The monomer–dimer gas on a three-dimensional net with coordination 6 and 7

The infinite net has sites A, B and C in each cell (r₁,r₂,r₃). The bonds are A–B, A–B(0,1,0), A–B(0,1,−1), A–C, A–C(0,0,−1), A–C(0,1,−1), B–C, B–C(1,0,0), B–C(0,−1,0), B–C(0,0,−1) and their translates, where a bare letter means cell 0. Dimers cover bonds, no two sharing a site, with activity z = 2. Bound the pressure p = lim (ln Z)/N per site.

Bounds are rounded outwards (lower ones down, upper ones up), and the gaps between them come from the printed numbers.

By Heilmann–Lieb the matching polynomial's roots are real, with squares x ≤ 4(7 − 1) = 24. So p is the mean of g(x) = ½ ln(1 + 2x), whose derivatives alternate in sign. By Godsil, ⟨xᵏ⟩ counts closed walks of length 2k on the tree of self-avoiding paths.

From A, the paths of 1, 2, … steps number 6, 36, 192, 1020, 5376, and the closed walks of 2, 4, … steps 6, 6² + 6×6 = 72, 6³ + 2×6×36 + 6×6² + 192 = 1056, then 17028 and 290220.
From B or C, the paths of 1, 2, … steps number 7, 39, 210, 1110, 5838, and the closed walks of 2, 4, … steps 7, 7² + 3×5 + 4×6 = 88, 7³ + 2×7×39 + 3×5² + 4×6² + 210 = 1318, then 21514 and 369730.
With six rings of 3 bonds per cell, the mean first departs from that on the tree of all non-reversing paths at k = 3: 3728/3 − 6×6/3 = 3692/3.

For k = 0, 1, …, the moments mₖ = ⟨xᵏ⟩ begin 1, 20/3, 248/3, 3692/3, 60056/3, 1029680/3, 18283076/3, 332867156/3. The means of (24 − x)xᵏ begin 52/3, 232/3, 2260/3, 28552/3, 411664/3, 6429244/3.

A Gauss, Radau or Lobatto rule replaces the spectrum by a few weighted nodes with the same moments up to order K, fixing none, one or both ends of x's range as nodes. The others are the roots of a polynomial that is orthogonal under the weight which vanishes at those ends. The rule integrates a Hermite interpolant of g, whose remainder has one sign, so rules with a node at 0 give lower bounds and the others upper bounds.
K = 1: Lobatto gives (13/18) g(0) + (5/18) g(24), so p ≥ 0.540.
   Gauss gives g(20/3), so p ≤ 1.332.
K = 2: Radau gives (43/93) g(0) + (50/93) g(62/5), so p ≥ 0.873.
   Radau gives (338/381) g(58/13) + (43/381) g(24) ≈ 1.018 + 0.220, so p ≤ 1.238.
K = 3: Lobatto gives 0.3914 g(0) + 0.55676 g(565/58) + (257/4962) g(24) ≈ 0 + 0.8406 + 0.1008, so p ≥ 0.941.
   Gauss, from the roots of 86x² − 1529x + 3084, gives 0.6692 g(2.320) + 0.3308 g(15.46) ≈ 0.579 + 0.573, so p ≤ 1.152.
K = 4: Radau, from the roots of 257x² − 5948x + 26313, gives 0.30042 g(0) + 0.47703 g(5.957) + 0.22255 g(17.19) ≈ 0 + 0.610 + 0.397, so p ≥ 1.007.
   Radau, from the roots of 1327x² − 20008x + 31593, gives 0.59922 g(1.7920) + 0.375746 g(13.2856) + 0.025035 g(24) ≈ 0.45618 + 0.62313 + 0.04872, so p ≤ 1.129.
K = 5: Lobatto, from the roots of 31593x² − 645386x + 2398832, gives 0.2687 g(0) + 0.4508 g(4.885) + 0.2681 g(15.54) + 0.01241 g(24) ≈ 0 + 0.5357 + 0.4649 + 0.0241, so p ≥ 1.024.
   Gauss, from the roots of 23715x³ − 676082x² + 4689968x − 4562268, gives 0.48926 g(1.1583) + 0.352042 g(9.10060) + 0.158695 g(18.2497) ≈ 0.29330 + 0.52014 + 0.28758, so p ≤ 1.102.
K = 6: Radau, from the roots of 380189x³ − 12872285x² + 122253652x − 281353003, gives 0.2223 g(0) + 0.38977 g(3.3906) + 0.269864 g(11.5185) + 0.11804 g(18.948) ≈ 0 + 0.39985 + 0.42903 + 0.21607, so p ≥ 1.044.
   Radau, from the roots of 3867491x³ − 99756401x² + 606527960x − 494031221, gives 0.4488 g(0.9607) + 0.3464 g(7.812) + 0.1986 g(17.02) + 0.006213 g(24) ≈ 0.241 + 0.487 + 0.353 + 0.012, so p ≤ 1.093.

Gaps are relative to the last row's midpoint, p ≈ 1.07, and K = 9 is skipped.
K | p ≥ | p ≤ | gap/p
6 | 1.044 | 1.093 | 4.6%
7 | 1.051 | 1.083 | 3.0%
8 | 1.058 | 1.079 | 2.0%
10 | 1.0639 | 1.0731 | 0.86%
These rules and 10 exact moments took 2 s. The Mayer series begins 20/3 − 248/3 + 14768/9 − 120112/3 ≈ −38472, with growing terms. At K = 8, knowing only x ≤ 48 gives p ≤ 1.081, and having no ceiling p ≤ 1.083, which multiply the gap by 1.1 and 1.2.

The covered share of the sites is ρ = ⟨zx/(1 + zx)⟩. Its derivatives in x alternate too, and the rules without the top node are Padé approximants. These are the first few.
ρ ≤ 20z/(3 + 20z) ≤ 0.9303
ρ ≥ 100z/(15 + 186z) ≥ 0.5167
ρ ≤ (1720z + 9252z²)/(258 + 4587z + 9252z²) ≤ 0.8710
ρ ≥ (5140z + 55224z²)/(771 + 17844z + 78939z²) ≥ 0.6563
ρ ≤ (474300z + 7640320z² + 13686804z³)/(71145 + 2028246z + 14069904z² + 13686804z³) ≤ 0.8300
K = 10 gives 0.753 ≤ ρ ≤ 0.786. The Bethe approximation, which ignores rings, gives p ≈ 1.0720, and that is not excluded by the bounds.